Size consistency of a 2-RDM bound: 4 electrons in 3 orbitals of molecular silicon dioxide with its O1–Si and Si–O3 bonds stretched to 2.05 Å, far from 4 electrons in 4 orbitals of CrHS₂⁺ with its Cr–S4 bond stretched to 3.90 Å

A. Molecular silicon dioxide (O₂Si, SMILES O=[Si]=O, with its heavy atoms numbered from the left), with its O1–Si and Si–O3 bonds stretched from 1.49 to 2.05 Å. It lies along z. We keep 4 electrons in 3 localized RHF/cc-pVDZ orbitals, and freeze the other 26. Filled in the mean field: 1 = px(O1), 2 = py(O1). Empty: 3 = σ*(O1–Si).

B. CrHS₂⁺, trigonal planar at the metal, with its Cr–S4 bond stretched from 2.03 to 3.90 Å. Bond lengths in Å: Cr–H 1.65. We keep 4 electrons in 4 atom-centred combinations of RHF/def2-SVP orbitals, and freeze the other 52. They are 4 = d(Cr), 5 = sd(Cr→H), 6 = s(H), 7 = sd(Cr).

H = Σ h_pq E_pq + ½ Σ (pq|rs)(E_pq E_rs − δ_qr E_ps), where E_pq = a_p†a_q + b_p†b_q, and a and b annihilate up and down electrons. Our bounds are for this finite model, defined by these rounded integrals, with h_pq = h_qp, (pq|rs) = (qp|rs) = (rs|pq) and all others zero. All energies are in millihartree.
h11 = −2430, h22 = −2430, h33 = −1997, h44 = −2351, h55 = −1996, h66 = −1706, h77 = −1951, h56 = −168, h57 = 297, h67 = −58
(11|11) = 708, (11|22) = 640, (11|33) = 556, (22|22) = 708, (22|33) = 556, (33|33) = 554, (44|44) = 798, (44|55) = 596, (44|66) = 313, (44|77) = 573, (55|55) = 525, (55|66) = 319, (55|77) = 486, (66|66) = 668, (66|77) = 283, (77|77) = 491
(12|12) = 34, (13|13) = 27, (23|23) = 27, (45|45) = 22, (46|46) = 2, (47|47) = 25, (56|56) = 14, (57|57) = 46, (67|67) = 4
(44|56) = −12, (44|57) = −120, (44|67) = 23, (55|56) = −4, (55|57) = −99, (55|67) = 16, (66|56) = 31, (66|57) = −25, (66|67) = −7, (77|56) = −8, (77|57) = −91, (77|67) = 16
(45|47) = −4, (46|47) = 2, (56|57) = 4, (57|67) = −6

A and B are so far apart that they don't interact, but we treat them as one system, with one electron removed, so N = 7. Does the error of a lower bound add over the two, and how cheaply can we bound the energy E of the lowest quartet to within 0.5, using no density matrix that covers a whole molecule? The variational 2-RDM (two-electron reduced density matrix) lower bound, or bootstrap, is a semidefinite program. Its unknowns are the one- and two-body moments (expectation values), and it minimizes ⟨H⟩ under conditions that the true state meets. The moments that it finds, the minimizer, need not be those of any state. They can be taken real, and averaged over spin rotations, the changes of orbitals' signs that leave H unchanged and a common phase of A's orbitals. For an open shell, averaging over rotations makes the program smaller but the bound weaker. We start with the sum rules ⟨N⟩ = 7, ⟨E_pq N⟩ = 7⟨E_pq⟩ and ⟨S²⟩ = 15/4, and with ⟨O†O⟩ ≥ 0 for every O that removes two electrons (the P condition), adds two (Q) or moves one (G). At each step we try further conditions, going on to larger ones, up to a limit, if none gains much. We shortlist them by their results, and from that list keep the cheapest that meets the target, or else the cheapest that gains at least nine tenths as much as the best.

For orbital 1, say, α1 = a1†a1, β1 = b1†b1, n1 = E11, q1 = n1 − 1, S1 is its spin, and s1 and d1 project on single and double occupation. A configuration lists the number of electrons in each orbital. The upper bound comes from a trial state, here an equal mixture of the two degenerate lowest quartet eigenvectors, at −11083.34. Its main configurations, with their weights rounded down, are 2101111 30.0%, 1201111 30.0%, 2101021 9.8%, 1201021 9.8%, 2101201 5.2%, 1201201 5.2%. Numbers are computed in floating point unless they are called proved. Proved bounds are rounded outwards. Unproved energies and gains can be off by 1 in their last digit, as we round them so that they add up. Working uses the printed numbers, an expectation value given without working uses the unrounded moments, and a 0 may be a small number rounded.

The best way to share the electrons is A with 3 electrons and spin ½, at −5337.32, and B with 4 electrons and spin 1, at −5746.02. On each alone, P, Q and G leave gaps of 0.03 and 3.00, which add up to 3.03. H has no terms that link A and B, so equally good minimizers can differ in the moments that do, and a difference or violation there may cost no energy.

Step 1. P, Q and G give −11130.62, which leaves a gap of 47.28. We show a few of the moments, rounded, in units of 10⁻³. We mostly pick ones that differ a lot from the trial state's, or that a test below depends on.
moment | meaning | trial state | minimizer
q1 | excess electrons in px(O1) of A | 498 | 594
q2 | excess electrons in py(O1) of A | 498 | 594
q6 | excess electrons in s(H) of B | 145 | 9
q7 | excess electrons in sd(Cr) of B | −91 | −259
s7 | sd(Cr) of B singly occupied | 906 | 695
E75 | an electron from sd(Cr→H) of B to sd(Cr) of B | −208 | −330
E31² | a pair from px(O1) of A to σ*(O1–Si) of A | −49 | −164
Against the trial state, the minimizer changes the terms of H that move no electrons by −56.4. Among the others, it saves most on moving an electron from sd(Cr→H) of B to sd(Cr) of B (−25.4).

From the trial state to the minimizer, A's mean number of electrons goes 3.0000 → 3.3005, its variance 0.0000 → 0.0027 and its squared spin 0.7500 → 0.7203. A's energy changes by −194.23, and B's by +146.95.

At each step we separately build a bound on each molecule's own energy, and may reserve a numbered test for one of them, even if other kinds of test promise more. To find the other numbered tests, we scan thousands of simple inequalities at the minimizer, and pick a few that it breaks, favouring short ones with a large estimated gain.

(1) X = q1 + q2 + n3 − 1, the electrons in molecule A less 3, takes integer values, so X² ≥ X.
⟨X⟩ = ⟨q1 + q2 + n3 − 1⟩ = 594 + 594 + 112 − 1000 = 300
⟨X²⟩ = ⟨3 − 2 q1 − 2 q2 − n3 − s1 − s2 + 2 d3 + 2 q1q2 + 2 q1n3 + 2 q2n3⟩ = 3000 − 2(594) − 2(594) − 112 − 391 − 391 + 2(29) + 2(189) + 2(−18) + 2(−18) = 94
⟨½X(X − 1)⟩ = ½(94) − ½(300) = −103, which is impossible. The trial state gives 0.

(2) X = α1 + β1 + α2 + β2 + α3 − 3 takes integer values, so X(X − 1) ≥ 0.
⟨½X(X − 1)⟩ = ⟨6 − 3 α1 − 3 β1 − 3 α2 − 3 β2 − 3 α3 + α1β1 + α1α2 + β1α2 + α1β2 + β1β2 + α1α3 + β1α3 + α2β2 + α2α3 + β2α3⟩ = 6000 − 3(797) − 3(797) − 3(797) − 3(797) − 3(56) + 602 + 594 + 594 + 594 + 594 + 31 + 16 + 602 + 31 + 16 = −58, which is impossible. The trial state gives 2.4.

(3) Let F be the part of H on molecule A.
Diagonalizing it for each number of electrons and spin that can occur there, and rounding down to eighths, shows that F is at least: (0, 0) 0, (1, ½) −2430, (2, 0) −4186, (2, 1) −4254, (3, ½) −5337.375, (3, 3/2) −5193, (4, 0) −5815.5, (4, 1) −5719, (5, ½) −5639, (6, 0) −4912.
With X = n1 + n2 + n3 − 3, it follows that F ≥ L = −5337.5 − 478 X. This is a subsystem constraint.
As plain numbers, the minimizer has ⟨F⟩ = −5531.55 and ⟨X⟩ = 0.3005, so ⟨F − L⟩ = −5531.55 + 5337.5 + 478(0.3005) ≈ −50.41, which is impossible. The trial state gives 0.18.

Erdahl's T1 condition is ⟨O†O + OO†⟩ ≥ 0 for any sum O of products of three annihilators. The three-body terms cancel. T2 is like T1, but for products of a creator followed by two annihilators. Braces limit O to some orbitals. Three sets in braces give the orbitals for each of O's three factors. Doublet or quartet limits O to that spin.
A condition's cost is its number of Lagrange multipliers: one for an equation or inequality, and r(r + 1)/2 for each spin block with r rows, which makes 3724 for P, Q and G. Its least eigenvalue is that of its matrix at the current minimizer, in the moments' units, with a row for each distinct product of operators. Its gain is the rise in the bound when we add it and solve again.
We usually include T1 or T2 on one whole molecule, drawn at random. To search for good orbitals for another condition, we estimate the gains of many choices, solve with up to three of the most promising, and list the best. Other candidates may just take the orbitals of a numbered test. In all we solve with 14 conditions, and list 10.
condition | cost | least eigenvalue | gain
(1) alone | 1 | – | 43.00
(3) alone | 1 | – | 37.87
doublet T1 on {1}{2}{3} | 3 | −40 | 4.71
T1 on {1}{2}{3} | 4 | −40 | 4.71
(1) for every choice of orbitals | 35 | – | 43.00
T2 on {3,4} | 39 | −8.7 | 0.12
T2 on {4}†{5,7}{5,6,7} | 42 | −36 | 2.00
(2) for every choice of orbitals | 105 | – | 11.21
quartet T1 on {1,2,3,5,6,7} | 210 | −0.71 | 0.00
T2 on {1,2,3} | 423 | −7.3 | 0.12
We keep (1) alone, and the gap falls to 4.28.

Step 2. The unit is now 10⁻⁴.
moment | meaning | trial state | minimizer
q4 | excess electrons in d(Cr) of B | 0 | 350
s4 | d(Cr) of B singly occupied | 10000 | 9643
q4q7 | excess electrons in d(Cr) of B times excess electrons in sd(Cr) of B | 0 | −335
S4·S5 | spin correlation of d(Cr) of B and sd(Cr→H) of B | 615 | 794
E75 | an electron from sd(Cr→H) of B to sd(Cr) of B | −2080 | −2176

A's mean number of electrons goes 3.0000 → 3.0077, its variance 0.0000 → 0.0076 and its squared spin 0.7500 → 0.7558. A's energy changes by −4.38, and B's by +0.10.

(4) While d(Cr) of B holds one electron, the other orbitals have spin 1 or 2, to make 3/2 in all. Then S4·S = ½(S² + S4² − (S − S4)²) is 5/4 or −¾. So S4·S ≤ (5/4) s4.
⟨S4·S⟩ = ⟨¾ s4 + S1·S4 + S2·S4 + S3·S4 + S4·S5 + S4·S6 + S4·S7⟩ = ¾(9643) + 1220 + 1220 + 19 + 794 + (−363) + 2163 ≈ 12285
⟨(5/4) s4 − S4·S⟩ = (5/4)(9643) − 12285 ≈ −231, which is impossible. The trial state gives 48. Mixing in 231/279 ≈ 83% of the trial state would repair it, so alone it can close at most that much of the gap.

(5) Let T = S1 + S2 + S4, the spin of px(O1) of A, py(O1) of A and d(Cr) of B, and R = S − T. They must couple to spin 3/2, so T·S = ½(S² + T² − R²) is 0 if T² = 0, and otherwise has these ranges: T² = ¾, −¾ to 5/4; T² = 2, −3/2 to 5/2; T² = 15/4, −9/4 to 15/4. So 1 + 2 T² − 2 T·S ≥ 0.
⟨T·R⟩ = ⟨S1·S3 + S1·S5 + S1·S6 + S1·S7 + S2·S3 + S2·S5 + S2·S6 + S2·S7 + S3·S4 + S4·S5 + S4·S6 + S4·S7⟩ = 12 + 266 + 53 + 1108 + 12 + 266 + 53 + 1108 + 19 + 794 + (−363) + 2163 = 5491
With T·S = T² + T·R, ⟨1 + 2 T² − 2 T·S⟩ = ⟨1 − 2 T·R⟩ = 10000 − 2(5491) = −982, which is impossible. The trial state gives 58.

(6) Let F be the part of H on molecule B.
Diagonalizing it for each number of electrons and spin that can occur there shows that F is at least: (0, 0) 0, (1, ½) −2351, (2, 0) −3961.25, (2, 1) −4000.125, (3, ½) −5144.125, (3, 3/2) −5090.125, (4, 0) −5740.75, (4, 1) −5746.125, (4, 2) −5547, (5, ½) −5911.25, (5, 3/2) −5813.75, (6, 0) −5665, (6, 1) −5614.875, (7, ½) −4894.125, (8, 0) −3472.
With X = n4 + n5 + n6 + n7 − 4 and T = S4 + S5 + S6 + S7, it follows that F ≥ L = −5741 − 386 X + 212 X² − 3 T².
As plain numbers, the minimizer has ⟨F⟩ = −5745.92, ⟨X⟩ = −0.0077, ⟨X²⟩ = 0.0077 and ⟨T²⟩ = 1.9319, so ⟨F − L⟩ = −5745.92 + 5741 + 386(−0.0077) − 212(0.0077) + 3(1.9319) ≈ −3.73, which is impossible. The trial state gives 0.98. So alone it can close at most 3.73/4.71 ≈ 79% of the gap.

We solve with 17 conditions, and list 9.
condition | cost | least eigenvalue | gain
(6) alone | 1 | – | 2.44
(4) alone | 1 | – | 0.16
(5) alone | 1 | – | 0.54
T2 on {4}†{5,7}{6,7} | 34 | −179 | 0.56
(1) for every choice of orbitals | 35 | – | 0.00
(5) for every choice of orbitals | 35 | – | 0.78
T2 on {2,3} | 39 | −16 | 0.01
quartet T1 on {1,2,3,5,6,7} | 210 | −38 | 0.04
T1 on {4,5,6,7} | 220 | −206 | 2.07
The last addition has cut the gain of (1) for every choice of orbitals from 43.00 to 0.00. We keep (6) alone, and the gap falls to 1.84.

Step 3.
moment | meaning | trial state | minimizer
s6 | s(H) of B singly occupied | 6425 | 6827
S1·S7 | spin correlation of px(O1) of A and sd(Cr) of B | 1126 | 671
S2·S3 | spin correlation of py(O1) of A and σ*(O1–Si) of A | 0 | 12
S2·S7 | spin correlation of py(O1) of A and sd(Cr) of B | 1126 | 673
E65² | a pair from sd(Cr→H) of B to s(H) of B | 2894 | 2552

A's mean number of electrons goes 3.0000 → 3.0009, its variance 0.0000 → 0.0009 and its squared spin 0.7500 → 0.7607. A's energy changes by −0.98, and B's by −0.86.

(7) The spin of py(O1) of A can couple to σ*(O1–Si) of A only while that holds one electron, and S2·S3 is −¾ in a singlet and ¼ in a triplet. So S2·S3 ≤ ¼ s3.
⟨¼ s3 − S2·S3⟩ = ¼(0) − 12 = −12, which is impossible. The trial state gives 0.

(8) Let F be the part of H on molecule B.
Diagonalizing it for each number of electrons and spin that can occur there shows that F is at least: (0, 0) 0, (1, ½) −2351, (2, 0) −3961.25, (2, 1) −4000.125, (3, ½) −5144.125, (3, 3/2) −5090.125, (4, 0) −5740.75, (4, 1) −5746.125, (4, 2) −5547, (5, ½) −5911.25, (5, 3/2) −5813.75, (6, 0) −5665, (6, 1) −5614.875, (7, ½) −4894.125, (8, 0) −3472.
With X = n4 + n5 + n6 + n7 − 4 and T = S4 + S5 + S6 + S7, it follows that F ≥ L = −5847 − 362 X + 207 X² + 50 T².
As plain numbers, the minimizer has ⟨F⟩ = −5746.88, ⟨X⟩ = −0.0009, ⟨X²⟩ = 0.0009 and ⟨T²⟩ = 2.1491, so ⟨F − L⟩ = −5746.88 + 5847 + 362(−0.0009) − 207(0.0009) − 50(2.1491) ≈ −7.85, which is impossible. The trial state gives 0.98.

We can ask that a few orbitals have a positive reduced density matrix, with only the electron numbers and spins that the other orbitals can complete. Its higher moments are new unknowns, shared with any other condition on those orbitals. A density matrix has a row for each allowed state. Higher moments are chosen to make the least eigenvalue as large as possible, even where kept conditions share them.
We solve with 13 conditions, and list 9.
condition | cost | least eigenvalue | gain
(8) alone | 1 | – | 0.45
(7) alone | 1 | – | 0.05
density matrix of {2,3} | 15 | −6.2 | 0.12
T2 on {4}†{5,6}{5,7} | 34 | −249 | 0.25
T1 on {5,6,7} | 37 | −241 | 0.27
T1 on {1,2,3} | 37 | −11 | 0.15
T2 on {2,3} | 39 | −17 | 0.05
doublet T1 on {4,5}{5,6}{5,7} | 66 | −251 | 0.42
T1 on {4,5}{5,6}{5,7} | 76 | −251 | 0.42
The last addition has raised the gain of T2 on {2,3} from 0.01 to 0.05. We keep (8) alone, and the gap falls to 1.39.

Step 4. The unit is now 10⁻⁵.
moment | meaning | trial state | minimizer
d3 | σ*(O1–Si) of A doubly occupied | 238 | 412
s1 | px(O1) of A singly occupied | 50000 | 50170
s4 | d(Cr) of B singly occupied | 100000 | 96757
E31² | a pair from px(O1) of A to σ*(O1–Si) of A | −4877 | −6410
E65² | a pair from sd(Cr→H) of B to s(H) of B | 28942 | 25468
Against the trial state, the minimizer changes the terms of H that move no electrons by −13.21. Among the others, it saves most on moving a pair from sd(Cr→H) of B to s(H) of B (−0.49), then a pair from px(O1) of A to σ*(O1–Si) of A (−0.41), then a pair from py(O1) of A to σ*(O1–Si) of A (−0.41).

A's mean number of electrons goes 3.0000 → 3.0007, its variance 0.0000 → 0.0007 and its squared spin 0.7500 → 0.7611. A's energy changes by −0.8592, and B's by −0.5356.

(9) X = α1 + β1 + α2 + β2 + α3 − 2 takes integer values, so X(X − 1) ≥ 0.
⟨½X(X − 1)⟩ = ⟨3 − 2 α1 − 2 β1 − 2 α2 − 2 β2 − 2 α3 + α1β1 + α1α2 + β1α2 + α1β2 + β1β2 + α1α3 + β1α3 + α2β2 + α2α3 + β2α3⟩ = 300000 − 2(74812) − 2(74812) − 2(74812) − 2(74812) − 2(413) + 49727 + 49852 + 49738 + 49738 + 49852 + 190 + 104 + 49727 + 190 + 104 = −100, which is impossible. The trial state gives 0.

(10) W = S3·S5 − 3 S1·S3 vanishes unless σ*(O1–Si) of A has an unpaired electron. If only orbital 5 has one too, W ≥ −¾, and if only 1 has, W ≥ −¾. If both have, W is −½ in the quartet and ½ ± ½√13 in the doublets. So, rounding down, W ≥ −(11/8) s3.
⟨(11/8) s3 + S3·S5 − 3 S1·S3⟩ = (11/8)(1) + 14 − 3(128) ≈ −369, which is impossible. The trial state gives 0.

(11) Let F be the part of H on molecule A.
Diagonalizing it for each number of electrons and spin that can occur there shows that F is at least: (0, 0) 0, (1, ½) −2430, (2, 0) −4186, (2, 1) −4254, (3, ½) −5337.375, (3, 3/2) −5193, (4, 0) −5815.5, (4, 1) −5719, (5, ½) −5639, (6, 0) −4912.
With X = n1 + n2 + n3 − 3 and T = S1 + S2 + S3, it follows that F ≥ L = −5374 − 733 X + 291 X² + 48 T².
As plain numbers, the minimizer has ⟨F⟩ = −5338.179, ⟨X⟩ = 0.00074, ⟨X²⟩ = 0.00074 and ⟨T²⟩ = 0.76109, so ⟨F − L⟩ = −5338.179 + 5374 + 733(0.00074) − 291(0.00074) − 48(0.76109) ≈ −0.384, which is impossible. The trial state gives 0.68. So alone it can close at most 0.384/1.064 ≈ 36% of the gap.

T2′ extends T2 by letting each of its two squares add its own single annihilators, on any of the same orbitals, to O. The Brillouin conditions are ⟨[H, E_pq]⟩ = 0, which holds in any eigenstate.
We solve with 37 conditions, and list 12. From a long list like this one we also drop some at random, but never the best of all.
condition | cost | least eigenvalue | gain
(10) alone | 1 | – | 0.03
(11) alone | 1 | – | 0.09
(9) alone | 1 | – | 0.10
Brillouin conditions | 21 | – | 0.00
(10) for every choice of orbitals | 210 | – | 0.12
quartet T1 on {1,2,3,4,5,6} | 210 | 194 | 0.00
T1 on {1,2,3,6} | 220 | −119 | 0.15
T2 on {1,2,3} | 423 | −171 | 0.12
T2′ on {1,2,3} | 606 | −171 | 0.23
T1 on {1,2,3,4,7} | 875 | −119 | 0.15
T2′ on {4,5,6,7}†{5,6,7}{4,5,6,7} | 2646 | −2533 | 0.84
T2′ on {1,2,3,7} | 2928 | −171 | 0.23
We keep T2′ on {4,5,6,7}†{5,6,7}{4,5,6,7}, and the gap falls to 0.55.

Step 5. The unit is now 10⁻⁴.
moment | meaning | trial state | minimizer
d3 | σ*(O1–Si) of A doubly occupied | 24 | 45
S1·S6 | spin correlation of px(O1) of A and s(H) of B | −75 | 117
S2·S3 | spin correlation of py(O1) of A and σ*(O1–Si) of A | 0 | 12
S2·S6 | spin correlation of py(O1) of A and s(H) of B | −75 | 113
E31² | a pair from px(O1) of A to σ*(O1–Si) of A | −488 | −667

A's mean number of electrons goes 3.0000 → 3.0020, its variance 0.0000 → 0.0020 and its squared spin 0.7500 → 0.7593. A's energy changes by −1.58, and B's by +1.03.

(12) While σ*(O1–Si) of A holds one electron, the other orbitals have spin 1 or 2, to make 3/2 in all. Then S3·S = ½(S² + S3² − (S − S3)²) is 5/4 or −¾. So S3·S ≤ (5/4) s3.
⟨S3·S⟩ = ⟨¾ s3 + S1·S3 + S2·S3 + S3·S4 + S3·S5 + S3·S6 + S3·S7⟩ = ¾(0) + 12 + 12 + 1 + 0 + 1 + 0 = 26
⟨(5/4) s3 − S3·S⟩ = (5/4)(0) − 26 = −26, which is impossible. The trial state gives 0.

We solve with 10 conditions, and list 8.
condition | cost | least eigenvalue | gain
(12) alone | 1 | – | 0.01
(12) for every choice of orbitals | 7 | – | 0.11
T2 on {3}†{3}{1,2} | 13 | −15 | 0.11
Brillouin conditions | 21 | – | 0.00
doublet T1 on {1,2}{1,2}{2,3} | 21 | −8.4 | 0.10
T2′ on {1,2,3} | 606 | −16 | 0.32
T2 on {4,5,6,7} | 2380 | 0.58 | 0.00
T2′ on {1,2,3,7} | 2928 | −16 | 0.32
The last addition has raised the gain of T2′ on {1,2,3} from 0.23 to 0.32. We keep (12) for every choice of orbitals, and the gap falls to 0.44.

In place of our additions, the density matrices of {1,2,3} and {4,5,6,7} would treat each molecule exactly, cost 916 and leave 0.00. Since H conserves A's number of electrons, we could also fix it with further sum rules, and take the least of the bounds for all possible numbers. For those nearest the trial state's, P, Q and G alone then give −10166.66 for 2, −11086.79 for 3 and −10909.47 for 4.

Our five additions cost 2656, and meet the target. Leaving out each addition in turn would lose 32.35, 0.00, 0.00, 0.90 and 0.11. So (6), the costliest that the target can spare, could now be dropped, which would save 1 and leave a gap of 0.44. For comparison, P, Q and G would leave 29.62 with all of T1 at a cost of 6958, or 39.06 with all of T2′ at a cost of 74781.

For the member of the multiplet with Sz = S, which S₊ annihilates, instead of the average over rotations, P, Q and G alone would cost 10675 and leave an energy gap of 22.85.

For the conditions that we kept, the Lagrange multipliers write H as a constant plus terms with nonnegative expectation values (a sum-of-squares certificate, too long to print). Rounding them and the trial state, checking in exact arithmetic and rounding the result outwards proves −11083.79 ≤ E ≤ −11083.34.
Evaluating the certificate in the trial state shows where the remaining gap is, rounded so as to add up: 0.07 in P, 0.20 in Q, 0.13 in G and 0.04 in T2′ on {4,5,6,7}†{5,6,7}{4,5,6,7}. The other conditions have under 0.01 each.